P–D stretches of cyclopropylphosphine, deuterated, with 2 quanta

In cyclopropylphosphine (SMILES PC1CC1), with the dihedral H–C–P–(lone pair) near 55°, take 2 P–D bonds that share their P atom (with D in place of H), namely those of the PD₂ group, and no other motion. With Δrᵢ a bond's extension and Morse parameters a = (1.63, 1.64) Å⁻¹, let xᵢ = aᵢΔrᵢ ∈ ℝ, pᵢ = −i∂/∂xᵢ and yᵢ = 1 − exp(−xᵢ). Masses, angles and B3LYP/def2-SVP force constants, rounded, give in cm⁻¹

H = 23.7p₁² + 24p₂² − 0.15p₁p₂ + 30500y₁² + 29800y₂² − 110y₁y₂.

With eigenvalues E₀ ≤ E₁ ≤ … counted by multiplicity, enclose the cluster E₃ to E₅, in which the bonds share 2 quanta. All claims are about this model, not about experiment.

Bounds, including derived ones and the highest Ritz value, are rounded outwards (lower ones down, upper ones up), and the fraction paid for each cross term is rounded up. Percentages come from the printed numbers.

Uncoupled, the Morse levels are 1700.412(v + ½) − 23.7(v + ½)² for bond 1 and 1691.390(v + ½) − 24(v + ½)² for bond 2. In products of those states the cluster's diagonal energies are 4942.5 for |20⟩; 4980.2 for |11⟩; 4922.6 for |02⟩. Moving one quantum gives elements such as ⟨20|H|11⟩ = −5.6; for harmonic bonds 1 and 2 with a single quantum it would be −0.075·35.55 − 55/35.55 = −4.2, where 35.55 is the geometric mean of √(30500/23.7) and √(29800/24). The eigenvalues of this block are the usual local-mode estimate, and are not bounds.

To count levels, pay for each cross term out of its two squares (2|ab| ≤ a² + b²). That leaves 0.996 of the pᵢ² terms and 0.998 of the yᵢ² terms, so H is at least a sum of Morse oscillators with levels 1695.310(v + ½) − 23.6052(v + ½)² for bond 1 and 1686.315(v + ½) − 23.904(v + ½)² for bond 2. It gives E₃ ≥ 4908.1, which is 14.0 too low. But it has just 6 states with at most 2 quanta, and the lowest of the others, |03⟩, proves E₆ ≥ 6451.

That is 1469 above the highest Ritz value in those 6 products, 4981.51, so Temple's inequality, with that Ritz vector's variance, gives E₅ ≥ 4981.50. For the other levels it would divide by spacings inside the cluster. Lehmann's method needs only the outer gap: if (H − λ)(H − 6451) is negative on a j-dimensional space, then E_(6−j) > λ. The table gives the distance between Lehmann's and Ritz's bounds before rounding (but with their floating-point margins), for three levels and for the widest in the cluster, which is also given relative to the cluster's spread of 59.4.

quanta in the basis | functions | E₀ | E₃ | E₅ | widest | widest/spread | time
≤ 2 | 6 | 1.4×10⁻⁵ | 0.0034 | 0.0056 | 0.0056 | 0.0094% | 20 ms
≤ 4 | 15 | 5.8×10⁻⁸ | 0.00022 | 0.00022 | 0.00023 | 0.00039% | 20 ms
≤ 6 | 28 | 9.3×10⁻⁹ | 1.7×10⁻⁶ | 1.4×10⁻⁶ | 1.7×10⁻⁶ | 2.9×10⁻⁶% | 40 ms
≤ 8 | 45 | 1.2×10⁻⁸ | 2.5×10⁻⁸ | 2.0×10⁻⁸ | 2.5×10⁻⁸ | 4.2×10⁻⁸% | 40 ms

The best enclosures are 1683.95368 ≤ E₀ ≤ 1683.95369 and the following. The last column is the Ritz state's weight on products with all quanta in one bond, uncertified.

level | enclosure | block's eigenvalue | which is | weight
E₃ | [4922.08779, 4922.08780] | 4922.08957 | too high | 0.99
E₄ | [4941.72085, 4941.72086] | 4941.72283 | too high | 0.98
E₅ | [4981.50369, 4981.50370] | 4981.50680 | too high | 0.03

The same calculation encloses the lower clusters. The lowest 2 levels of a cluster span [12.558, 12.559] with 1 quantum and [19.633, 19.634] with 2. So for these P–D bonds the span provably grows from 1 to 2 quanta.

Gaps and ratios use the printed bounds unless stated. Intermediate decimals and uncertified values are each rounded from full precision.